Casimir inequalities for a spin-(½, 1, ½, ½, 1, ½) Heisenberg branched chain with six sites and three pendant spins per cell

Each cell n ∈ ℤ has spins aₙ, bₙ, cₙ, dₙ, fₙ and gₙ of lengths ½, 1, ½, ½, 1 and ½ (ħ = 1), and

H = Σₙ [aₙ·bₙ + aₙ·cₙ + cₙ·fₙ + dₙ·fₙ + fₙ·gₙ + fₙ·aₙ₊₁].

Bound the ground-state energy per cell, e, in exact rationals by adding angular momenta.

Bounds and percentage ranges are rounded outwards (lower ends down, upper ends up), but a fraction's decimal after ≈ is rounded to the nearest. The gap and percentages come from the printed bounds.

Averaged over n, let x = ⟨aₙ·bₙ⟩, y = ⟨aₙ·cₙ⟩, z = ⟨cₙ·fₙ⟩, u = ⟨dₙ·fₙ + fₙ·gₙ⟩/2 and v = ⟨fₙ·aₙ₊₁⟩, so that e = x + y + z + 2u + v. A block here is two groups of spins, with one coupling inside each and one between them. The pairs in a group of total length A add up to [A(A + 1) − Σs(s + 1)]/2, and groups of lengths A ≥ B have a scalar product in [−B(A + 1), AB]. A block's lowest level, averaged over its images under the lattice's symmetries, is a linear inequality on the means, and a linear program combines these.

Single bonds give x ≥ −1, y ≥ −3/4, z ≥ −1, u ≥ −1 and v ≥ −1, so e ≥ −1 − 3/4 − 1 − 2 − 1 = −23/4 = −5.75.

Blocks of three spins:
- a₂·(f₁ + b₂) ≥ −½×(2 + 1), so x + v ≥ −3/2 (the last optimum had −2).
- c₁·(a₁ + f₁) ≥ −½×(3/2 + 1), so y + z ≥ −5/4 (was −7/4).
Then e = (x + v) + (y + z) + 2u ≥ −3/2 − 5/4 − 2 = −19/4 = −4.75. An optimal point is x = −1, y = −1/4, z = −1, u = −1, v = −1/2.

Blocks of four spins:
- a₂·(f₁ + b₂ + c₂) ≥ −½×(5/2 + 1), so x + y + v ≥ −7/4.
- f₁·(c₁ + d₁ + g₁) ≥ −1×(3/2 + 1), so z + 2u ≥ −5/2 (was −3).
Then e = (x + y + v) + (z + 2u) ≥ −7/4 − 5/2 = −17/4 = −4.25. An optimal point is x = −1, y = −1/4, z = −1, u = −3/4, v = −1/2. Such blocks of five or six gain nothing in x, y, z, u and v alone.

All two-group blocks of up to six among seven consecutive spins (ordered a₁, b₁, c₁, d₁, f₁, g₁, a₂, …), with 28 unknowns, stay at −17/4.

From above, take products of blocks in which two groups at full length are coupled to their least total spin. The projection theorem gives the moments, and a bond between blocks has their product. Periods of 1 and 2 cells were searched.
- Single spins, repeated every two cells: point a₁, f₁, b₂, c₂, d₂, g₂ up and b₁, c₁, d₁, g₁, a₂, f₂ down. Then x = −1/2, y = −1/4, z = −1/2, u = −1/2 and v = −1/2, so e ≤ −11/4 = −2.75.
- Pairs, repeated every two cells: couple b₁ with a₁ to total spin ½, pointing up, so that ⟨a₁·b₁⟩ = −1, ⟨bᶻ₁⟩ = 2/3 and ⟨aᶻ₁⟩ = −1/6; likewise f₁ with d₁, pointing down; likewise b₂ with a₂, pointing down; likewise f₂ with g₂, pointing up; point c₁, g₁ up and c₂, d₂ down. Then x = −1, y = −1/12, z = −1/3, u = (−2×1 − 2×1/3)/4 = −2/3 and v = −1/9, so e ≤ −103/36 ≈ −2.8611.
- Up to five spins, repeated every two cells: couple b₁ with a₁ to total spin ½, pointing up, so that ⟨a₁·b₁⟩ = −1, ⟨bᶻ₁⟩ = 2/3 and ⟨aᶻ₁⟩ = −1/6; likewise b₂ with a₂, pointing down; couple c₁ + d₁ + g₁ (spin 3/2) with f₁ to total spin ½, pointing up, so that, for example, ⟨c₁·f₁⟩ = −5/6, ⟨cᶻ₁⟩ = 5/18 and ⟨fᶻ₁⟩ = −1/3; likewise c₂ + d₂ + g₂ with f₂, pointing down. Then x = −1, y = −5/108, z = −5/6, u = −5/6 and v = −1/18, so e ≤ −389/108 ≈ −3.6019.

Numerically, weighted clusters of 11 spins certify e ≥ −4.012 (0.2 s for the best cluster tried), and a matrix-product state of bond dimension 32 certifies e ≤ −3.977 (0.8 s). The gap between the rational bounds −17/4 and −389/108 is 0.648, about 16% of |e| ≈ 3.977. By the numerical bounds, the rational lower bound's own error is 36 to 43% of that gap.

The matrix-product state has x = −0.844, y = −0.253, z = −0.730, u = −0.824 and v = −0.502 (uncertified). Its excess over −17/4 is the sum of each inequality's slack times its multiplier:

inequality | slack | multiplier | product
x + y + v ≥ −7/4 | 0.151 | 1 | 0.151
z + 2u ≥ −5/2 | 0.122 | 1 | 0.122

These products, from the rounded means, add up to 0.273.

With coupling J on the v bonds, e = x + y + z + 2u + Jv. Other blocks then matter too:
- a₁·(b₁ + c₁) ≥ −½×(3/2 + 1), so x + y ≥ −5/4.
- f₁·(c₁ + d₁ + g₁ + a₂) ≥ −1×(2 + 1), so z + 2u + v ≥ −3.

J | optimal x, y, z, u, v | e ≥
0 to 2 | −1/2, −3/4, −1/2, −1, −1/2 | −15/4 − (1/2)J
2 to 4 | −1/2, −1/4, −1, −1/2, −1 | −11/4 − J